Certified bond orders and charges of an open chain of 7 sites in the extended Hubbard model

The seven sites have one orbital each, and the six bonds are 1–2–…–7. The Hamiltonian is H = −t Σ hᵢⱼ + U Σ nᵢ↑nᵢ↓ + V Σ (nᵢ − 1)(nⱼ − 1), where hᵢⱼ = Σσ (c†ᵢσ cⱼσ + h.c.) hops along a bond. Here t = 1, U = 3 and V = 0.5 on the bonds, so energies are in units of t.

Consider the lowest state of this finite lattice model with six electrons and total spin S = Sᶻ = 0, or the equal mixture if there are several. We bound its expectation values of 10 local operators X, such as h₁₂, n₂, n₁↑n₁↓ and S₁·S₂. A bond's order is ⟨hᵢⱼ⟩/2.

Bounds are rounded outwards (lower ones down, upper ones up, after a tiny safety margin that can shift even round values). Ratios and percentages come from the printed numbers.

The one-electron levels are ±1.848, ±1.414, ±0.765 and 0, so six free electrons close a shell below a gap of 0.765. Site by site, the frontier orbitals are (0.46, 0.35, −0.19, −0.50, −0.19, 0.35, 0.46) at −0.765 and (0.50, 0, −0.50, 0, 0.50, 0, −0.50) at 0. A Lanczos vector of spin 0 over 1225 determinants shows that the lowest singlet has ⟨H⟩ ≤ −5.6132, against −4.9292 for the best determinant found, a correlation energy of 0.6840. So that singlet's ⟨X⟩ lies between the least and greatest values over all moments that obey its ceiling on ⟨H⟩, make ⟨A†B⟩ a positive semidefinite matrix, and have ⟨A†Z⟩ = 0 for Z = Σnᵢ − 6 and the total Sᶻ and S⁺. They are also invariant under spin rotations and the symmetry (1↔7, 2↔6, 3↔5). A and B run over 1, cᵢσ, nᵢ, nᵢ↑nᵢ↓, cᵢ↑cᵢ↓ and the spins Sᵢ and the families below, together with adjoints, spin-rotated images and i ↔ j.

level | added | moments | ⟨H⟩ ≥ | room under the ceiling | room/correlation energy | seconds for all X
1 | nᵢ↓cᵢ↑ on the 7 sites | 122 | −6.4809 | 0.8677 | 127% | 0.6
2 | c†c and cc on all 21 pairs (the D, Q and G conditions); Sᶻᵢcⱼ↑ + S⁻ᵢcⱼ↓ on the 6 bonds | 512 | −5.7345 | 0.1213 | 18% | 9.0
3 | nᵢcⱼ↑ on the 6 bonds; c†ⱼ↓cᵢ↑cᵢ↓ on the 6 bonds; Sᶻᵢcₖ↑ + S⁻ᵢcₖ↓ on the 5 pairs i, k two bonds apart | 898 | −5.6521 | 0.0389 | 5.7% | 23
4 | stationarity conditions, ⟨[H, A†B]⟩ = 0, true of any eigenstate, for A and B of the form cᵢ↑ or nᵢ↓cᵢ↑ | 917 | −5.6503 | 0.0371 | 5.4% | 24

Each end of each interval on ⟨X⟩ has its own verified certificate.

X | free electrons | level 1 | level 2 | level 3 | level 4 | symmetry-averaged trial state
h₁₂ | 1.631 | [0.55, 1.89] | [1.10, 1.65] | [1.270, 1.579] | [1.335, 1.513] | 1.463
h₂₃ | 1.090 | [0.22, 1.68] | [0.73, 1.28] | [0.846, 1.169] | [0.919, 1.100] | 0.992
h₃₄ | 1.307 | [0.45, 1.42] | [0.95, 1.34] | [1.096, 1.297] | [1.142, 1.255] | 1.221
h₁₂ − h₂₃ | 0.541 | [−0.94, 1.50] | [−0.11, 0.85] | [0.137, 0.700] | [0.243, 0.589] | 0.471
n₂ | 1.000 | [0.48, 1.28] | [0.76, 1.07] | [0.836, 1.014] | [0.894, 0.952] | 0.934
n₃ | 0.750 | [0.42, 1.26] | [0.63, 0.96] | [0.685, 0.876] | [0.741, 0.820] | 0.770
n₁↑n₁↓ | 0.141 | [−0.01, 0.28] | [0.014, 0.131] | [0.0350, 0.1041] | [0.0562, 0.0759] | 0.0683
n₄↑n₄↓ | 0.250 | [−0.01, 0.54] | [0.03, 0.26] | [0.071, 0.204] | [0.108, 0.156] | 0.138
S₁·S₂ | −0.249 | [−0.68, 0.68] | [−0.49, −0.24] | [−0.444, −0.300] | [−0.412, −0.327] | −0.385
S₂·S₃ | −0.111 | [−0.65, 0.65] | [−0.30, −0.05] | [−0.227, −0.091] | [−0.202, −0.106] | −0.146

Level 2 proves that the interaction lowers ⟨n₁↑n₁↓⟩. Level 3 proves that ⟨h₁₂⟩ > ⟨h₂₃⟩ and that the interaction lowers ⟨S₁·S₂⟩. Subtracting level 4's intervals of h₁₂ and h₂₃ would give [0.235, 0.594], 1.04 times as wide as bounding the difference itself. Stationarity narrows the intervals by 29% for S₂·S₃ up to 71% for n₁↑n₁↓.

A worse trial state raises the ceiling. At level 3 the interval for h₂₃ then grows like this:

ceiling raised by | room | interval | width/√room
0 | 0.0389 | [0.846, 1.169] | 1.6
0.04 | 0.0789 | [0.775, 1.234] | 1.6
0.1 | 0.1389 | [0.696, 1.303] | 1.6
0.6 | 0.6389 | [0.304, 1.594] | 1.6

From the first row to the third, the width goes as the room to the power 0.50, near the ½ expected if the least energy at fixed ⟨X⟩ is quadratic in ⟨X⟩.